Quantum bond vibrations in a C₁₇H₁₃⁺ skeleton with one six-membered ring, one seven-membered ring and one eight-membered ring

In a Su–Schrieffer–Heeger model without Coulomb terms, 16 π electrons in all, each of spin ½, move on 17 carbon atoms, bonded along 1–2–3–4–5–6–7–8–9–10–11–12–1, 3–10, 8–17–16–15–14–13–9. The one-electron matrix h has −t on each of the 19 bonds, and each t is the coordinate of its own untruncated oscillator, with the potential (t − 1)²/κ and the quantum ω. In units of an unstrained bond's hopping, κ = 0.8 and ω = 0.1. Enclose the ground energy E, counted from the free oscillators' zero-point energy.

Bounds are rounded outwards (lower ones down, upper ones up), and both terms of a bond's energy are rounded so as to lower it. The tables' gaps come from the printed numbers.

At t = 1, det(x + h) = x¹⁷ − 19x¹⁵ + 146x¹³ − 588x¹¹ − 2x¹⁰ + 1341x⁹ + 20x⁸ − 1740x⁷ − 68x⁶ + 1215x⁵ + 94x⁴ − 390x³ − 48x² + 35x + 4. The occupied Hückel levels are −2.398, −2.014, −1.719, −1.470, −1.383, −1.118, −0.925, −0.355, which give −22.764. A Lewis structure that doubles 1–12, 3–4, 5–6, 7–8, 9–13, 10–11, 14–15, 16–17, at t = 1.8, gives E ≤ −8·2.8 = −22.4.

At any geometry the electrons' energy is at least −tr|X| − μ, with X = h − μ, and tr|X| ≤ tr(A + XA⁻¹X)/2 for every matrix A > 0. That is quadratic in the t's, so H lies above a set of softened harmonic oscillators. For μ = 0 and a diagonal A, each atom adds −A/2. A bond gains −ct², with c the mean of 1/A on its two atoms, and its ground energy is −c/(1 − κc) + (ω/2)(√(1 − κc) − 1).
A = 2.3, as in McClelland's bound, gives E ≥ −17·1.15 − 19(0.6667 + 0.0097) = −32.4016. Better, take A = 2.2 on the 13 atoms with two bonds and 2.6 on the four atoms with three bonds:
ten bonds of type 2–2: c = 5/11, 1 − κc = 7/11, energy −0.7143 − 0.0102
six bonds of type 2–3: c = 60/143, 1 − κc = 95/143, energy −0.6316 − 0.0093
three bonds of type 3–3: c = 5/13, 1 − κc = 9/13, energy −0.5556 − 0.0084
So E ≥ −(13·2.2 + 4·2.6)/2 − 10·0.7245 − 6·0.6409 − 3·0.564 = −32.2824.

From above, relaxing the bonds to t = 1 + κp, with p the bond order, moves the levels to −3.47, −3.00, −2.59, −2.15, −2.06, −1.67, −1.42, −0.74, at an elastic cost of 5.743. From the unrounded levels, that determinant gives E ≤ −28.447, and mixing in states with one phonon and one electron–hole pair gives E ≤ −28.515 (30 ms). The unrounded levels' HOMO–LUMO gap goes from 0.468 to 1.077. The tables give upper minus lower bound relative to the upper bound's gain over Hückel, here 5.751. The choice A = |X|, with μ at the Fermi level, makes the inequality exact at one geometry. At the relaxed one its diagonal is 2.02, 1.98, 2.26, 1.90, 1.97, 1.95, 1.92, 2.21, 2.18, 2.24, 1.99, 2.02, 1.93, 1.97, 1.95, 1.97, 1.92. The first two rows are worked above, and each later bound is a separate certificate with a full matrix A.
A | E ≥ | gap
a number | −32.4016 | 68%
by number of bonds | −32.2824 | 66%
|X| with every t ≈ 1.48 | no bound: the oscillators are unstable | undefined
|X| at the relaxed geometry | −28.768 | 4.4%
optimized (40 ms) | −28.760 | 4.3%

At the relaxed geometry the comparison potential touches the true one and is convex, so for classical nuclei that geometry is the global minimum (to 10⁻⁶ in energy). The optimized A leaves frequencies of 0.45 to 0.83 times ω. Against the determinant it loses 0.313, 2.2% of that in the potential's minimum and 97.8% in zero-point energy, while the phonon admixture gains 0.068. Uncertified:
bonds | Hückel p | relaxed t | mean t in the lower bound
1–2 | 0.66 | 1.52 | 1.53
1–12 | 0.66 | 1.53 | 1.52
2–3 | 0.62 | 1.52 | 1.50
3–4 | 0.42 | 1.27 | 1.30
3–10 | 0.55 | 1.46 | 1.45
4–5 | 0.79 | 1.69 | 1.66
5–6 | 0.49 | 1.31 | 1.33
6–7 | 0.77 | 1.68 | 1.65
7–8 | 0.45 | 1.30 | 1.32
8–9 | 0.52 | 1.44 | 1.42
8–17 | 0.59 | 1.49 | 1.48
9–10 | 0.37 | 1.26 | 1.27
9–13, 13–14 | 0.63 | 1.51 | 1.50
10–11 | 0.64 | 1.52 | 1.51
11–12 | 0.65 | 1.52 | 1.52
14–15 | 0.65 | 1.52 | 1.51
15–16 | 0.63 | 1.50 | 1.50
16–17 | 0.66 | 1.52 | 1.52

one change | range of relaxed t | E ≥, relaxed A | E ≥, optimized A | E ≤ | gap
ω = 0.03 | as above | −28.544 | −28.543 | −28.469 | 1.3%
ω = 0.3 | as above | −29.407 | −29.347 | −28.632 | 12%
ω = 0.5 | as above | −30.047 | −29.898 | −28.731 | 20%
ω = 1 | as above | −31.646 | −31.166 | −28.927 | 36%
κ = 0.1 | 1.04 to 1.08 | −23.522 | −23.521 | −23.479 | 5.9%
κ = 0.2 | 1.07 to 1.16 | −24.276 | −24.274 | −24.196 | 5.4%
κ = 0.3 | 1.11 to 1.25 | −25.028 | −25.025 | −24.914 | 5.2%
κ = 1.2 | 1.37 to 2.07 | −31.760 | −31.746 | −31.418 | 3.8%
κ = 1.5 | 1.43 to 2.36 | unstable | −33.992 | −33.606 | 3.6%